Quantum Max Cut on a 4-regular graph with 9 vertices and 18 edges

On 9 qubits, hᵢⱼ = (1 − SWAPᵢⱼ)/2 projects on a singlet. Bound the top eigenvalue λ of Σ hᵢⱼ over the 18 edges 1–2, 1–3, 1–8, 1–9, 2–3, 2–5, 2–6, 3–4, 3–7, 4–5, 4–7, 4–9, 5–6, 5–8, 6–7, 6–9, 7–8, 8–9.

Bounds are rounded outwards (lower ones down, upper ones up). Percentages come from the printed bounds, and the share of λ that the matching achieves is rounded down.

Any state's score bounds λ from below. A maximum cut, {1,3,5,7,9} | {2,4,6,8}, misses 1–3, 1–9, 2–6, 3–7, and scores 14/2 as a product state. Singlets on the matching 1–9, 2–6, 3–7, 4–5 leave 1/4 on the other edges, and score 4 + 14/4 = 7.5.

From above, a star of d edges has Σh ≤ (d+1)/2, so the positive parts of 2⟨h⟩ − 1 form a fractional matching. Its dual, yᵢ + yⱼ ≥ 1 with y = 1/2 on every vertex, gives λ ≤ (18 + 4.5)/2 = 11.25.

Squares of Hermitian operators are nonnegative, and expand by h² = h and {hᵢⱼ, hᵢₖ} = (hᵢⱼ + hᵢₖ − hⱼₖ)/2. Images are under the 12 symmetries generated by (4 7)(5 6)(8 9), (1 2)(4 7)(5 8)(6 9) and (2 3)(4 5)(6 7)(8 9).
  (10 − 4h₁₈ − 5(h₅₈ + h₇₈) − 2h₈₉)² = 100 − 40h₁₈ − 47.5(h₅₈ + h₇₈) − 22h₈₉ − 10(h₁₅ + h₁₇) − 4h₁₉ − 12.5h₅₇ − 5(h₅₉ + h₇₉), weight 2, 6 images
  (3 − 2(h₁₂ + h₁₃ + h₂₃))² = 9 − 6(h₁₂ + h₁₃ + h₂₃), weight 32
  (3 − 2(h₁₈ + h₁₉ + h₈₉))² = 9 − 6(h₁₈ + h₁₉ + h₈₉), weight 17, 3 images
The weighted sum is ≥ 0, with constant 6×2×100 + 32×9 + 3×17×9 = 1947. Dropping non-edges, each coefficient of −h should reach 190:
  1–2, 1–3, 2–3: 32×6 = 192
  1–8, 1–9, 2–5, 2–6, 3–4, 3–7: 2×40 + 2×4 + 17×6 = 190
  4–5, 4–9, 5–8, 6–7, 6–9, 7–8: 2×2×47.5 = 190
  4–7, 5–6, 8–9: 2×2×22 + 17×6 = 190
So λ ≤ 1947/190 < 10.2474.

Diagonalization certifies 9.28679 ≤ λ ≤ 9.28680. Measured from the lower end, the stars are 21% off and these squares 10%. At level k of a hierarchy, a semidefinite program finds the best sum of squares of degree-k polynomials in Paulis or swaps:
  Pauli level 1 (6 moments): λ ≤ 13.1251, 41% off
  swap level 1 (48 moments): λ ≤ 9.6174, 3.6% off
  Pauli level 2 (48 moments): λ ≤ 9.5291, 2.6% off
  swap level 1 plus products of two edges (178 moments, 0.3 s): λ ≤ 9.28680, <0.001% off

Uncertified ⟨h⟩ at swap level 1 (in brackets, one of several top eigenstates, symmetrized), for one edge of each symmetry class: 0.50 (0.48) on 1–2, 0.47 (0.36) on 1–8, 0.65 (0.66) on 4–5, 0.47 (0.58) on 4–7. The relaxation puts 12.316 on the 36 pairs within {1…9}, where a total spin ≥ 1/2 allows (9 − 1)(9 + 3)/8 = 12. That constraint alone gives 9.4752, closing 43% of the gap.

Total spin 9/2 scores 0. For each lower total spin S, the top eigenvalue, and its bound from swap level 1 with ⟨hS²⟩ = S(S+1)⟨h⟩ imposed:
  S = 7/2, irrep [8,1], dimension 9 − 1 = 8: 3.5; bound 3.501
  S = 5/2, irrep [7,2], dimension 36 − 9 = 27: x/2 ≈ 6.053, where x⁴ − 31x³ + 342x² − 1588x + 2624 = 0; bound 6.327
  S = 3/2, irrep [6,3], dimension 84 − 36 = 48: 8.113; bound 8.347
  S = 1/2, irrep [5,4], dimension 126 − 84 = 42: 9.287; bound 9.458
Only S = 1/2 has a bound reaching λ.

By the printed squares alone, the matching achieves 7.5/10.2474 ≥ 73.1% of λ.